A spin-7 Bose gas with collision energies 0, 1, 2, 2, 2, 2, 3, 8: bounds for all particle numbers

N bosons of spin f = 7 share one spatial mode, so each has 15 states. With n_F the number of pairs of total spin F = 0, 2, 4, 6, 8, 10, 12, 14,
H = n₂ + 2 n₄ + 2 n₆ + 2 n₈ + 2 n₁₀ + 3 n₁₂ + 8 n₁₄.
Bound the ground-state energy E_N for every N, and the energy per pair e = lim 2E_N/N².

Bounds are rounded outwards (lower ones down, upper ones up), and the certificate's constant and x_F terms down. Gaps and percentages come from the printed numbers, and pair fractions are rounded to sum to 1.

The energy per pair is linear in the fractions x_F of pairs with each F, and any condensate bounds it from above. In one Zeeman state the x_F are squared Clebsch–Gordan coefficients, and the energies are about 8 for |7⟩, 5.593 for |6⟩, 4.678 for |5⟩, 4.308 for |4⟩, 4.107 for |3⟩, 3.993 for |2⟩, 3.806 for |1⟩ and 3.696 for |0⟩. The lowest has x = (1/15, 56/663, 20412/230945, 1000/10659, 1750/17043, 285768/2414425, 3388/22287, 163592/557175). Among all superpositions of two Zeeman states, the following have the two lowest interior minima. The state √p |4⟩ + √(1 − p) |−4⟩ has at most 4.307523 p² + 4.307523 (1 − p)² + 3.956932 p(1 − p), which is at most 3.14300 at p = 1/2. The state √p |5⟩ + √(1 − p) |−4⟩ has at most 4.677875 p² + 4.307523 (1 − p)² + 3.741348 p(1 − p), which is at most 3.17515 at p = 0.465. Varying all 15 amplitudes gives e ≤ 3.09645, with x ≈ (0.067, 0, 0.001, 0.203, 0.168, 0.097, 0.311, 0.153).

For k = 1, …, 14, the rank-k multipole's square, N + 2 Σ R_k(F) n_F with the 6j symbol R_k(F) = 15{7 7 F; 7 7 k}, isn't negative. So G_k = Σ R_k(F) x_F ≥ −1/(N − 1), which tends to 0. Minimizing over the x_F under such conditions bounds e from below. Start from e ≥ 0 at x₀ = 1, and each time impose the violated one that gains most. Only the closest runners-up are named, and bounds come from the unrounded minima.
1. G₁ = (−56 x₀ − 53 x₂ − 46 x₄ − 35 x₆ − 20 x₈ − x₁₀ + 22 x₁₂ + 49 x₁₄)/56 is −1 there. Imposing G₁ ≥ 0 gives e ≥ 2.04347, at x₁₀ = 22/23 and x₁₂ = 1/23. In its place, G₅ (which was −1.0) would give 1.42449, G₃ (which was −1.0) would give 1.40349 and G₁₃ (which was −1.0) would give 1.16618.
2. G₇ = (−8398 x₀ + 1121 x₂ + 2297 x₄ − 3027 x₆ + 2193 x₈ − 1531 x₁₀ + 2977 x₁₂ + 169 x₁₄)/8398 is −0.159 there. Imposing G₇ ≥ 0 gives e ≥ 2.17453, at x₂ ≈ 0.104, x₁₀ ≈ 0.618 and x₁₂ ≈ 0.278. In its place, G₂ (which was −0.50) would give 2.13681, G₃ (which was −0.016) would give 2.08528 and G₆ (which was −0.30) would give 2.08166.
3. G₃ = (−18564 x₀ − 12867 x₂ − 2549 x₄ + 6405 x₆ + 7890 x₈ + 81 x₁₀ − 8567 x₁₂ + 8281 x₁₄)/18564 is −0.198 there. Imposing G₃ ≥ 0 gives e ≥ 2.22150, at x₈ ≈ 0.186, x₁₀ ≈ 0.624, x₁₂ ≈ 0.184 and x₁₄ ≈ 0.006. In its place, G₁₃ (which was −0.0071) would give 2.18053.
4. G₂ = (12376 x₀ + 10423 x₂ + 6286 x₄ + 973 x₆ − 3932 x₈ − 6269 x₁₀ − 3302 x₁₂ + 8281 x₁₄)/12376 is −0.420 there. Imposing G₂ ≥ 0 gives e ≥ 3.04762, at x₀ ≈ 0.123, x₈ ≈ 0.313, x₁₀ ≈ 0.182, x₁₂ ≈ 0.200 and x₁₄ ≈ 0.182. In its place, G₆ (which was −0.10) would give 2.28744.
5. G₅ ≈ −x₀ − 0.2982 x₂ + 0.404 x₄ + 0.1767 x₆ − 0.3576 x₈ + 0.0529 x₁₀ + 0.2112 x₁₂ + 0.1291 x₁₄ is −0.160 there. Imposing G₅ ≥ 0 gives e ≥ 3.09598, at x₀ ≈ 0.067, x₆ ≈ 0.205, x₈ ≈ 0.168, x₁₀ ≈ 0.095, x₁₂ ≈ 0.312 and x₁₄ ≈ 0.153. In its place, G₁₃ (which was −0.10) would give 3.09113.
All 14 now hold. As Σ x_F = 1,
x₂ + 2 x₄ + 2 x₆ + 2 x₈ + 2 x₁₀ + 3 x₁₂ + 8 x₁₄ ≥ 3.095985 + 3.057 G₁ + 0.0450635 G₇ + 1.77739 G₃ + 2.08666 G₂ + 0.3032 G₅ + 0.356221 x₂ + 0.464499 x₄,
so for every N, 3.095985 N(N − 1) − 7.2693135 N ≤ 2E_N ≤ 3.09645 N(N − 1). This certificate is rounded.

Unrounded, the best condensate has, for k ≤ 8, G₁ ≈ 0, G₂ ≈ 0, G₃ ≈ 0, G₄ ≈ 0.0016, G₅ ≈ 0, G₆ ≈ 0.23, G₇ ≈ 0, G₈ ≈ 0.15. With its energy rounded up to 3.09645, the excess of 0.000465 over 3.095985 comes from the certificate's terms (multiplier times value in the unrounded state), led by 0.464499·0.000976 for x₄ (97%). The other 3% is rounding.

Any q of the bosons have at least the q-particle ground energy, so that energy per pair also bounds e. It can be taken for the plain H, or after subtracting the best multiples of the G_k.
q | levels | e ≥, plain | e ≥, with G_k | gap | time
2 | 8 | 0.00000 | 3.09598 | 0.093% | 2 ms
3 | 32 | 1.61639 | 3.09598 | 0.093% | 0.2 s
4 | 126 | 1.61639 | 3.09598 | 0.093% | 0.8 s
Gaps are shares of 18/5 − 3.09645, the gain over the mean pair energy. So 3.09598 ≤ e ≤ 3.09645. With the energy capped at that upper bound, the linear program proves that the optimal condensate has 0.065 ≤ x₀ and a spin per boson, √(56 G₁), of at most 0.10.

At finite N, the bounds on E_N are:
N | ≥ (same certificate) | ≥ (linear program at this N) | ≤ (diagonalization) | ≤ (condensate)
4 | 4.0 | 8.6 | 9.7 | 18.6
5 | 12.7 | 16.3 | 19.7 | 31.0
6 | 24.6 | 26.0 | 30.0 | 46.5
8 | 57.6 | 57.6 | 63.5 | 86.8